A strict-correlation bound on the ground state of three electrons hopping on 9 sites of a body-centred cubic lattice

A finite lattice model has three spin-½ electrons, at most two per site. With coordinates in units of 1/√3, the sites are A (1,1,0), B (3,1,0), C (1,3,0), D (0,0,1), E (0,2,1), F (2,2,1), G (4,2,1), H (2,4,1), J (1,3,2). The Coulomb pair energy 36/r is rounded to w = 36, 31, 22, 19, 18, 16, 14 at squared distances r² = 1, 4/3, 8/3, 11/3, 4, 16/3, 20/3. A pair on one site has w = 70. With n_i counting the particles on site i, the Hamiltonian is Ĥ = T + W, where W is the total repulsion and T hops with amplitude −t = −2 along the bonds AD, AE, AF, BF, BG, CE, CF, CH, EJ, FJ, HJ. E₀ is its lowest eigenvalue.

Bounds are rounded outwards (lower ones down, upper ones up). Gaps come from the printed numbers.

The pair energies are
   A  B  C  D  E  F  G  H  J
A 70 31 31 36 36 36 19 19 22
B    70 22 19 19 36 36 19 18
C       70 19 36 36 19 36 31
D          70 31 22 14 14 19
E             70 31 16 22 36
F                70 31 31 36
G                   70 22 19
H                      70 36
J                         70

Upper bounds. Without hopping, the best configuration (list of occupied sites) is DGH, with repulsion 14 + 14 + 22 = 50, so E₀ ≤ 50. A trial vector from diagonalizing 324 states of least |S_z| gives E₀ ≤ 46.273, with ⟨n⟩ = A 0.03, B 0.19, C 0.15, D 0.97, E 0.02, F 0.01, G 0.80, H 0.63, J 0.20. Gaps are relative to the 3.727 that hopping gains.

Lower bounds. For any potential u, Ĥ = (T + Σ u_i n_i) + (W − Σ u_i n_i). The first part describes free fermions, and is at least the sum of its lowest filled levels, which are rounded down here. The second is classical, and is at least its minimum over the 156 configurations.
1. Take u = 0. The filled levels sum to −2·5.722 − 2.509 = −13.953. The classical minimum is 50, at DGH. So E₀ ≥ 36.047 (gap 274%).
2. Take the mean field of the trial occupations, Σ_{j≠i} w_ij ⟨n_j⟩ + 35⟨n_i⟩, rounded and shifted: u = (13, 8, 8, 0, 9, 21, 4, 5, 7). The filled levels sum to −2·0.319 + 2.470 = 1.832. The classical minimum is 60 − 24 = 36, at AGJ. So E₀ ≥ 37.832 (gap 226%).
3. Maximize over u, which is Kohn–Sham theory with the strictly correlated functional, and round: u = (8, 2.8, 4, 0, 8, 17.8, 0.8, 2, 4). The filled levels sum to −2·0.758 − 0.477 = −1.993. The classical minimum is 60 − 12.8 = 47.2, at AGJ (tied with BDH, BEH, CDG, DFH, DGH and DGJ). So E₀ ≥ 45.207 (gap 29%).

Before u is rounded, mixtures of the free ground states and of the classical minima share one density, A 0.09, B 0.31, C 0.24, D 0.83, E 0.08, F 0.03, G 0.66, H 0.51, J 0.24 (uncertified; rounding makes them total 2.99). The gap of 1.066 has two sources: the trial vector lies 0.711 above step 3's sum of levels and 0.355 above its classical minimum. Eight of the vector's likeliest configurations are
configuration | repulsion W | Σu | W − Σu above its minimum | probability
DGH | 14 + 14 + 22 = 50 | 2.8 | 0 | 0.464
DGJ | 14 + 19 + 19 = 52 | 4.8 | 0 | 0.160
BDH | 19 + 19 + 14 = 52 | 4.8 | 0 | 0.140
CDG | 19 + 19 + 14 = 52 | 4.8 | 0 | 0.133
BDJ | 19 + 18 + 19 = 56 | 6.8 | 2 | 0.033
AGH | 19 + 19 + 22 = 60 | 10.8 | 2 | 0.017
BCD | 22 + 19 + 19 = 60 | 6.8 | 6 | 0.015
DEG | 31 + 14 + 16 = 61 | 8.8 | 5 | 0.013

Changing the hopping, with u optimized anew and each gap relative to that hopping's gain:
t | E₀ ≥, with u = 0 | E₀ ≥, best u | E₀ ≤ | gap
1 | 43.0 | 48.588 | 48.763 | 14%
2 | 36.0 | 45.207 | 46.273 | 29%
8 | −5.9 | 11.04 | 21.14 | 35%
20 | −89.6 | −68.12 | −55.09 | 12%
80 | −508.1 | −483.37 | −468.45 | 2.9%